Blume–Capel model on the rock-salt lattice, with J₁, J₂, h and D

The infinite rock-salt lattice consists of the integer points (x, y, z), of type A where x + y + z is even and B where it is odd, with metric R² = x² + y² + z². Each site has a spin S = 0 or ±1, and H = Σ J SᵢSⱼ + Σ D Sᵢ² − Σ h Sᵢ, counting each pair once, with couplings labelled by symmetry class.

class | R² | example | pairs per site
1 | 1 | (0,0,0) to (1,0,0), A–B | 3
2 | 2 | (0,0,0) to (1,1,0), A–A | 3

Bound the ground-state energy per site, E₀, for (J₁, J₂, h, D) = (10, 6, 95, 18), (20, 12, 70, 23) and (2, 1, 4, 1).

With spatial averages M = ⟨S⟩, Q = ⟨S²⟩ and C = ⟨SᵢSⱼ⟩, the energy per site is E = 3J₁C₁ + 3J₂C₂ − (1/2)hM_A − (1/2)hM_B + (1/2)DQ_A + (1/2)DQ_B. An inequality that holds in every state of a small cluster can be averaged over all the cluster's symmetry images. That makes it a linear constraint on these moments in any configuration, periodic or not. Below, a, b, c, … are the values on a cluster's sites, in order, and brackets give the classes of their pairs. Each step adds a constraint that the last optimum violates, and minimizes E again. The steps were picked from a wider search, with the final certificate known.

For (10, 6, 95, 18), E = −(95/2)M_A − (95/2)M_B + 9Q_A + 9Q_B + 30C₁ + 18C₂. Term by term, E ≥ −143 at the moments (M_A, M_B, Q_A, Q_B, C₁, C₂) = (1, 1, 0, 0, −1, −1).
On the site a (0,0,0) [type A], the integer N = a has ⟨N⟩ = M_A and ⟨N²⟩ = Q_A, so N(N−1) ≥ 0 gives L₁ = −M_A + Q_A ≥ 0. It was −1 at the last optimum; now linear programming gives E ≥ −134 at (1, 1, 1, 0, −1, −1).
On (1,0,0) [type B], (a)(a−1) ≥ 0 gives L₂ = −M_B + Q_B ≥ 0. It was −1; now E ≥ −125 at (1, 1, 1, 1, −1, −1).
On (0,0,0), (1,0,0) [types AB; in class 1], (a+b−1)(a+b−2) ≥ 0 gives L₃ = 2 − 3M_A − 3M_B + Q_A + Q_B + 2C₁ ≥ 0. It was −4; now E ≥ −65 at (1, 1, 1, 1, 1, −1).
On (0,0,0), (1,1,0) [types AA; in class 2], (a+b)(a+b−1) ≥ 0 gives L₄ = −M_A + Q_A + C₂ ≥ 0. It was −1; now E ≥ −125/2 at (0, 1, 1, 1, −1/2, −1).
On the sites of L₃, (a+2b−1)(a+2b−2) ≥ 0 gives L₅ = 2 − 3M_A − 6M_B + Q_A + 4Q_B + 4C₁ ≥ 0. It was −1; now E ≥ −172/3 at (1/3, 1, 1, 1, 0, −2/3).
On the sites of L₃, (2a+3b−3)(2a+3b−4) ≥ 0 gives L₆ = 12 − 14M_A − 21M_B + 4Q_A + 9Q_B + 12C₁ ≥ 0. It was −2/3; now E ≥ −511/9 at (1/3, 7/9, 1, 1, −1/3, −2/3).
On the sites of L₃, −a − b + ab ≥ −1 in all 3² states, so L₇ = 1 − M_A − M_B + C₁ ≥ 0. It was −4/9; now E ≥ −95/2 at (0, 1, 1, 1, 0, −1).
On the equilateral triangle a (0,0,0), b (1,1,0), c (1,0,1) [types AAA; all pairs in class 2], (a+b+c)(a+b+c−1) ≥ 0 gives L₈ = −M_A + Q_A + 2C₂ ≥ 0. It was −1; now E ≥ −47 at (1, 1, 1, 1, 1, 0).
On the regular tetrahedron a (0,0,0), b (1,1,0), c (1,0,1), d (0,1,1) [types AAAA; all pairs in class 2], N = a+b+c+d has ⟨N⟩ = 4M_A and ⟨N²⟩ = 4Q_A + 12C₂, so (N−1)(N−2) ≥ 0 gives L₉ = 1 − 6M_A + 2Q_A + 6C₂ ≥ 0. It was −3; now E ≥ −325/8 at (1/4, 1, 1/4, 1, 1/4, 0).
The certificate is E + 325/8 = (17/8)L₁ + 9L₂ + 30L₇ + (21/8)L₈ + (17/8)L₉ + (17/2)(1 − M_B), in which no term is negative. From above, a search of periodic cells suggests S = 0 at (0,0,0), (1,1,0), (1,0,1); otherwise S = +1, with periods (2,0,0), (0,2,0), (0,0,2) (8-site cell). Per cell SᵢSⱼ sums to 6 over 24 and 0 over 24 pairs, which matches the optimum, so E₀ = −325/8.
Relative to the ordering energy (a uniformly random configuration’s energy minus this one’s), 12 + 325/8 = 421/8, the gap went 195%, 177%, 160%, 46%, 42%, 32%, 31%, 13%, 12%, 0, and dropping one constraint reopens it to 1.6% (L₂), 14% (L₇), 0.48% (L₈) or 12% (L₉). Dropping just L₁ costs nothing. For general couplings the multipliers are (h + 3D − 6J₁ − 12J₂)/8 on L₁, D/2 on L₂, 3J₁ on L₇, (18J₁ + 12J₂ − 3h + 3D)/8 on L₈, (h − 6J₁ − D)/8 on L₉ and (h − 6J₁ − D)/2 on (1 − M_B). Varying h alone, the proof holds for 78 ≤ h ≤ 102. Below 78 the structure is beaten by S = 0 on type A and S = +1 on type B, with moments (0, 1, 0, 1, 0, 0).

For (20, 12, 70, 23), E = −35M_A − 35M_B + (23/2)Q_A + (23/2)Q_B + 60C₁ + 36C₂. With L₁ to L₉, E ≥ −73 at (−1, 1, 1, 1, −1, −1).
On a (0,0,0), b (1,0,0), c (1,1,0), d (1,0,1), e (0,1,1) [types ABAAA], add these lines, whose means follow the arrows:
  e − 4(a + c + d) → −11M_A
  −12b → −12M_B
  a² + c² + d² → 3Q_A
  6b² → 6Q_B
  6(ab + bc + bd) → 18C₁
  2(ac + ad + cd) + ae + ce + de → 9C₂
Over 3⁵ states the least sum is −7, so L₁₀ = 7 − 11M_A − 12M_B + 3Q_A + 6Q_B + 18C₁ + 9C₂ ≥ 0. It was −12; now E ≥ −38 at (−1, 0, 1, 1, −1, −1).
On a (0,0,0), b (1,0,0), c (0,1,0), d (1,1,0), e (1,0,1), f (0,1,1) [types ABBAAA], add:
  −(e + f) − 3(a + d) → −8M_A
  −3(b + c) → −6M_B
  a² + d² + e² + f² → 4Q_A
  b² + c² → 2Q_B
  2(ab + ac + bd + be + cd + cf) → 12C₁
  2(ad + ae + af + de + df + ef) → 12C₂
Over 3⁶ states the least sum is −4, so L₁₁ = 2 − 4M_A − 3M_B + 2Q_A + Q_B + 6C₁ + 6C₂ ≥ 0. It was −3; now E ≥ −151/5 at (−1, 3/5, 1, 1, −1, −1/5).
On the sites of L₁₁, add:
  −4(a + d) → −8M_A
  −5(b + c) → −10M_B
  2(a² + d² + e² + f²) → 8Q_A
  3(b² + c²) → 6Q_B
  6(be + cf) + 5(ab + ac + bd + cd) → 32C₁
  4(ad + ae + af + de + df + ef) → 24C₂
Over 3⁶ states the least sum is −8, so L₁₂ = 4 − 4M_A − 5M_B + 4Q_A + 3Q_B + 16C₁ + 12C₂ ≥ 0. It was −32/5; now E ≥ −109/4 at (−1/4, 1, 1, 1, −1/4, −1/4).
On the sites of L₁₁, add:
  −(a + d) → −2M_A
  −(b + c) → −2M_B
  ab + ac + bd + be + cd + cf → 6C₁
  ad + ae + af + de + df + ef → 6C₂
Over 3⁶ states the least sum is −4, so L₁₃ = 2 − M_A − M_B + 3C₁ + 3C₂ ≥ 0. It was −1/4; now E ≥ −217/8 at (−1/4, 1, 3/4, 1, −1/4, −1/6).
The certificate is E + 217/8 = (165/16)L₇ + (17/16)L₁₀ + (67/32)L₁₁ + (33/32)L₁₂ + (1/2)L₁₃ + (1/16)(1 − Q_B). Take S = 0 at (0,0,0); S = −1 at (1,1,0), (1,0,1); otherwise S = +1, with periods (2,0,0), (0,2,0), (0,0,2) (8-site cell). Per cell SᵢSⱼ sums to −6 over 24 and −4 over 24 pairs, which matches the optimum, so E₀ = −217/8.
Relative to the ordering energy, 46/3 + 217/8 = 1019/24, the gap went 108%, 26%, 7.2%, 0.29%, 0, and dropping one constraint reopens it to 5.7% (L₇), 6.3% (L₁₀), 3.7% (L₁₁), 5.8% (L₁₂) or 0.29% (L₁₃). The simpler choice of S = −1 at (0,0,0); S = 0 at (0,1,1); otherwise S = +1, with periods (1,0,1), (1,0,−1), (0,2,0) (4-site cell) has moments (−1/2, 1, 1/2, 1, −1/2, 1/6), so the certificate's nonzero terms are L₁₀ = 1/2, L₁₁ = 1 and L₁₃ = 1/2, and it lies (17/16)·(1/2) + (67/32)·1 + (1/2)·(1/2) = 23/8 above the lower bound.

For (2, 1, 4, 1), E = −2M_A − 2M_B + (1/2)Q_A + (1/2)Q_B + 6C₁ + 3C₂. With L₁ to L₁₃, E ≥ −103/26 at (11/13, −11/13, 1, 1, −1, 9/26).
On the sites of L₁₁, add:
  −2(e + f) − 3(a + d) → −10M_A
  −5(b + c) → −10M_B
  a² + d² + e² + f² → 4Q_A
  4(b² + c²) → 8Q_B
  7(be + cf) + 4(ab + ac + bd + cd) → 30C₁
  2(ad + ae + af + de + df + ef) → 12C₂
Over 3⁶ states the least sum is −8, so L₁₄ = 4 − 5M_A − 5M_B + 2Q_A + 4Q_B + 15C₁ + 6C₂ ≥ 0. It was −38/13; now E ≥ −3 at (1/2, 0, 1, 1, −1/2, 0).
The certificate is E + 3 = (1/3)L₁₃ + (1/3)L₁₄ + (1/6)(1 − Q_A) + (5/6)(1 − Q_B). Take S = −1 at (0,0,0), (1,1,0), (1,0,1); otherwise S = +1, with periods (2,0,0), (0,2,0), (0,0,2) (8-site cell). Per cell SᵢSⱼ sums to −12 over 24 and 0 over 24 pairs, and the moments are (−1/2, 1, 1, 1, −1/2, 0), so E₀ = −3.
Relative to the ordering energy, 2/3 + 3 = 11/3, the gap went 26%, 0, and dropping one constraint reopens it to 2.2% (L₁₃) or 26% (L₁₄). The simpler choice of S = −1 at (0,0,0); S = 0 at (0,1,1); otherwise S = +1, with periods (1,0,1), (1,0,−1), (0,2,0) (4-site cell) has moments (−1/2, 1, 1/2, 1, −1/2, 1/6), so the certificate's nonzero terms are L₁₃ = 1/2 and 1 − Q_A = 1/2, and it lies (1/3)·(1/2) + (1/6)·(1/2) = 1/4 above the lower bound.

The searches whose results were kept took 0.8 s.